Completing the square for LiH₄⁶⁺ as a trigonal bipyramid

Nuclei 1–3 (charge 1) are at height z = 0, 0.36 from the z axis, at azimuths 0°, 120° and 240°; nucleus 4 (charge 3) is at (0,0,0.6); nucleus 5 (charge 1) is at (0,0,−0.6). They are held fixed. An electron in ℝ³, at distances r₁, …, r₅ from them, has H = −½Δ − 1/r₁ − 1/r₂ − 1/r₃ − 3/r₄ − 1/r₅ in atomic units. We bound its ground energy E from below by an inequality that holds point by point.

Bounds are rounded outwards (lower ones down, upper ones up), and the proved floor on W also leaves a small margin. Gaps, and the percentages of them closed, come from the printed numbers.

For any real vector field F, ‖∇ψ + Fψ‖² ≥ 0 shows that E is at least the infimum of W = V + ½div F − ½|F|², V being H's potential. With unit vectors uᵢ pointing away from the nuclei, div uᵢ = 2/rᵢ. So F = u₁ + u₂ + u₃ + 3u₄ + u₅ cancels V exactly, but reaches |F| = 7 far away and proves only E ≥ −24.5.

The point group C₃v makes the sites within {1–3} equivalent. The distances are
site | to 1 | to 2 | to 3 | to 4 | to 5
1 | 0 | 0.624 | 0.624 | 0.6997 | 0.6997
4 | 0.6997 | 0.6997 | 0.6997 | 0 | 1.2
5 | 0.6997 | 0.6997 | 0.6997 | 1.2 | 0

Keep those cusps but let F = Σ fᵢuᵢ weaken with tᵢ = rᵢ/(rᵢ + 0.6). Then V + ½div F = Σ [(fᵢ − Zᵢ)/rᵢ + ½uᵢ·∇fᵢ], Zᵢ being the charges. Tuning the coefficients, and then searching among round ones nearby, gives
f₁ = 1 − 3t₁ − 2.5t₁² + t₁(t₂+t₃) + 1.5t₁t₄ + t₁t₅,
f₄ = 3 + t₄ − 3t₄² + t₄(t₁+t₂+t₃) − 2t₄t₅,
f₅ = 1 + t₅ − 2t₅² + 0.5t₅(t₁+t₂+t₃) + 0.5t₅t₄,
and the others by symmetry. Far away every t is 1, so Σ fᵢ = 3×0 + 2 + 2 = 4 and W = −8. At some nearer points, in floating point, with W from the two rounded columns before it:
point | all tᵢ | all fᵢ | V + ½div F | ½F² | W
centroid | 0.38 0.38 0.38 0.50 0.50 | 0.27 0.27 0.27 2.81 1.41 | −9.137 | 0.989 | −10.126
midway 1–2 | 0.34 0.34 0.47 0.51 0.51 | 0.40 0.40 −0.05 2.80 1.42 | −8.579 | 1.546 | −10.125
midway 1–4 | 0.37 0.48 0.48 0.37 0.60 | 0.34 −0.07 −0.07 3.01 1.39 | −8.047 | 1.717 | −9.764
midway 1–5 | 0.37 0.48 0.48 0.60 0.37 | 0.38 −0.01 −0.01 2.87 1.45 | −5.925 | 2.390 | −8.315
0.6 beyond 1, seen from the centroid | 0.50 0.66 0.66 0.65 0.65 | 0.36 −0.23 −0.23 2.71 1.61 | −3.227 | 6.535 | −9.762
At a nucleus W stays finite, but can depend on the direction of approach: −9.42 ± 1.06 at 1, −8.64 ± 1.16 at 4 and −5.29 ± 2.80 at 5. The lowest value that a search finds is −10.506, at the distances 0.030, 0.64, 0.64, 0.73, 0.69 from the nuclei. Points prove nothing between them, so interval arithmetic covers space, up to symmetry, with about 30000 boxes, and proves W ≥ −10.52 in all of them and beyond. Hence E ≥ −10.52.

W is concave in the coefficients, so tuning them is a convex problem. The proved floors below come from unrounded coefficients, tuned with a penalty on their size and a margin far away to spare boxes; the last column is the optimum without those, on sample points and uncertified. If ten million boxes give no proof, the penalty is raised, and the table counts only the last try. Gaps are measured from the top of −10.0332 ≤ E ≤ −10.0240, which 16 Sturmian shells give in 4.0 s.
terms in fᵢ | coefficients | E ≥ | gap/(−E) | boxes | time | optimum
tᵢ | 3 | −14.8 | 48% | 3000 | 0.8 s | −14.7
up to tᵢ² | 6 | −12.1 | 21% | 20000 | 0.9 s | −12.0
up to tᵢ⁴ | 12 | −11.3 | 13% | 80000 | 1.2 s | −11.2
up to tᵢ², tᵢtⱼ | 13 | −10.27 | 2.5% | 1000000 | 9.5 s | −10.24
up to tᵢ³, tᵢtⱼ | 16 | −10.14 | 1.2% | 4000000 | 23 s | −10.14
up to tᵢ⁴, tᵢtⱼ, tᵢ²tⱼ, tᵢtⱼ² | 33 | −10.054 | 0.30% | 9000000 | 55 s | −10.047

From the optimum −12.0, two more powers of tᵢ close 40% of the gap, and the products tᵢtⱼ instead close 89%. Leaving out one product and its symmetric partners lowers the optimum −10.24 to −10.39 for t₁t₄ (0.6997 apart), −10.36 for t₄t₅ (1.2 apart) and −10.35 for t₁t₅ (0.6997 apart), but widens the fourth row's optimal gap by under a fifth for t₁t₂ (0.624 apart).